Temple's bound for an excited level of Li₂H₄⁹⁺ as a piece of the face-centred cubic lattice

Nuclei 1–6, of charges 1, 1, 3, 3, 1, 1, are fixed at (0,0,1), (0,1,0), (1,0,0), (2,0,1), (3,0,0) and (3,1,1), in units of 1.2/√2. An electron in ℝ³, at distances r₁, …, r₆ from them, has H = −½Δ − 1/r₁ − 1/r₂ − 3/r₃ − 3/r₄ − 1/r₅ − 1/r₆ in atomic units. We enclose the lowest level E that transforms like x under C₂, about the centroid, from a trial function's mean ⟨H⟩ and variance σ².

Bounds are rounded outwards (lower ones down, upper ones up), and gaps come from the printed numbers. Each basis's ⟨H⟩ and Eckart's numerator are rounded up, and ρ and Eckart's denominator down.

The point group C₂ makes the sites within {1,5}, {2,6} and {3,4} equivalent. The distances, which the sums use unrounded, are
site | to 1 | to 2 | to 3 | to 4 | to 5 | to 6 | others' charge/distance, summed
1 | 0 | 1.2 | 1.2 | 1.70 | 2.68 | 2.68 | 5.85
2 | 1.2 | 0 | 1.2 | 2.08 | 2.68 | 2.68 | 5.52
3 | 1.2 | 1.2 | 0 | 1.2 | 1.70 | 2.08 | 5.24

All trial functions below have E's symmetry. If ρ is at most the next level of that symmetry, then ⟨(H−E)(H−ρ)⟩ ≥ 0, so E ≥ ⟨H⟩ − σ²/(ρ − ⟨H⟩) once ⟨H⟩ < ρ. Birman–Schwinger with N Sturmian shells on each of the 6 sites and a bounded tail certifies these floors under the first three such levels:
N | lowest | second | third | time
2 | −14.2 | −8.52 | −8.01 | 20 ms
4 | −10.2 | −6.48 | −5.47 | 30 ms
6 | −9.39 | −6.29 | −5.09 | 70 ms
8 | −9.22 | −6.26 | −5.02 | 0.4 s
10 | −9.145 | −6.250 | −4.993 | 1.5 s
So take ρ = −6.25.

As a first trial function u, add up
4e^(−1.2rᵢ²) + 10e^(−6rᵢ²) + 6e^(−40rᵢ²) for i = 3, and its negative for i = 4.
With T = −½Δ and V = T − H, normalized u has ⟨T⟩ = 5.88, ⟨V⟩ = 14.85, ‖Tu‖² = 101.9, 2⟨Tu,Vu⟩ = 309.5 and ⟨V²⟩ = 308.9. So ⟨H⟩ is in [−8.98, −8.97] and σ² = ‖Hu‖² − ⟨H⟩² ≈ 101.9 − 309.5 + 308.9 − 80.6, from unrounded integrals, is at most 20.8, which gives E ≥ −8.98 − 20.8/2.72 ≥ −16.7.

Now give each site Gaussians with exponents 0.12×2.5ʲ, j = 0–32 for s, 0–16 for p, 0–7 for d and 2–5 for f, and keep their combinations of that symmetry; the interval integrals take 15 s. Temple uses the Ritz vector, and Lehmann's bound is Temple's maximized over the basis, which grows in j or in angular momentum, whichever gives the smaller σ². The split is the percentage of σ² within 0.03 of a site, from 0.03 to 0.3, and beyond 0.3 (uncertified).
basis | size | ⟨H⟩ | σ² ≤ | split | Temple | Lehmann | its gap/(−E)
s, j≤4 | 15 | −8.688 | 27.4 | 36/55/9 | −19.93 | −15.71 | 77%
s, j≤7 | 24 | −9.037 | 16.3 | 85/14/1 | −14.89 | −12.83 | 42%
s, j≤11 | 36 | −9.046 | 3.22 | 95/2/3 | −10.20 | −10.06 | 11%
s, j≤16 | 51 | −9.046 | 0.456 | 72/3/25 | −9.21 | −9.20 | 1.7%
s, j≤21 | 66 | −9.0468 | 0.164 | 21/9/70 | −9.106 | −9.094 | 0.52%
sp, j≤21 | 219 | −9.0627 | 0.0423 | 77/2/21 | −9.078 | −9.078 | 0.17%
sp, j≤26 | 234 | −9.06279 | 0.0130 | 26/7/67 | −9.0675 | −9.0670 | 0.046%
spd, j≤26 | 354 | −9.06331 | 0.00474 | 71/5/24 | −9.0650 | −9.0648 | 0.016%
spd, j≤32 | 372 | −9.063312 | 0.00170 | 19/15/66 | −9.06392 | −9.06374 | 0.0047%
spdf, j≤32 | 456 | −9.063340 | 0.000531 | 45/12/43 | −9.06353 | −9.06351 | 0.0019%
In the last row Temple's bound is 0.000531/2.81 ≈ 0.00019 under ⟨H⟩, and beats the Sturmian floor −9.145.

Raising the top exponent from 2861 to 279397 divides σ² by 7.1 and lifts Temple's bound by 0.99, while the unrounded ⟨H⟩ moves by 4×10⁻⁵. A missing cusp costs variance in proportion to (charge × ψ)² at the site. The best ψ has |ψ| = 0.10 at {1,5}, |ψ| = 0.11 at {2,6} and |ψ| = 2.3 at {3,4}, which, counting every site, predicts shares of <1%, <1% and 100%; within 0.03 of the sites, the row s, j≤11 has <1%, <1% and 100%. In the row s, j≤4, Lehmann's vector cuts Temple's error, measured from −9.063340, 1.6-fold although only 72% of it is the wanted state; 7% is the last row's second Ritz state, at −6.24.

Leaving out some of the 456 functions moves the two unrounded bounds as follows:
left out | ⟨H⟩ rises by | Lehmann falls by
j>11 | 4.1×10⁻⁵ | 0.35
exponents up to 0.3 | 1.0×10⁻⁶ | 3.7×10⁻⁶
p | 0.0017 | 0.0051
d | 0.00031 | 0.0016
f | 2.8×10⁻⁵ | 0.00023
those on {1,5} | 0.00057 | 0.00071
those on {2,6} | 0.00065 | 0.0016
those on {3,4} | 1.2 | 3.6

With ρ = −8.52 from N = 2, Temple's last gap would be 0.00098 in place of 0.00019. Lehmann's method with two levels under ρ = −5 gives E ≥ −9.06346. Its floor for the second level of this symmetry, with the second Ritz value, puts that level in [−6.24191, −6.24147], which is [2.82143, 2.82199] above E. By Eckart's inequality, at most (⟨H⟩ − E)/(ρ − E) ≤ 0.00012/2.81 ≤ 4.3×10⁻⁵ of the last Ritz vector's squared norm lies outside the true state. Altogether −9.06346 ≤ E ≤ −9.06334.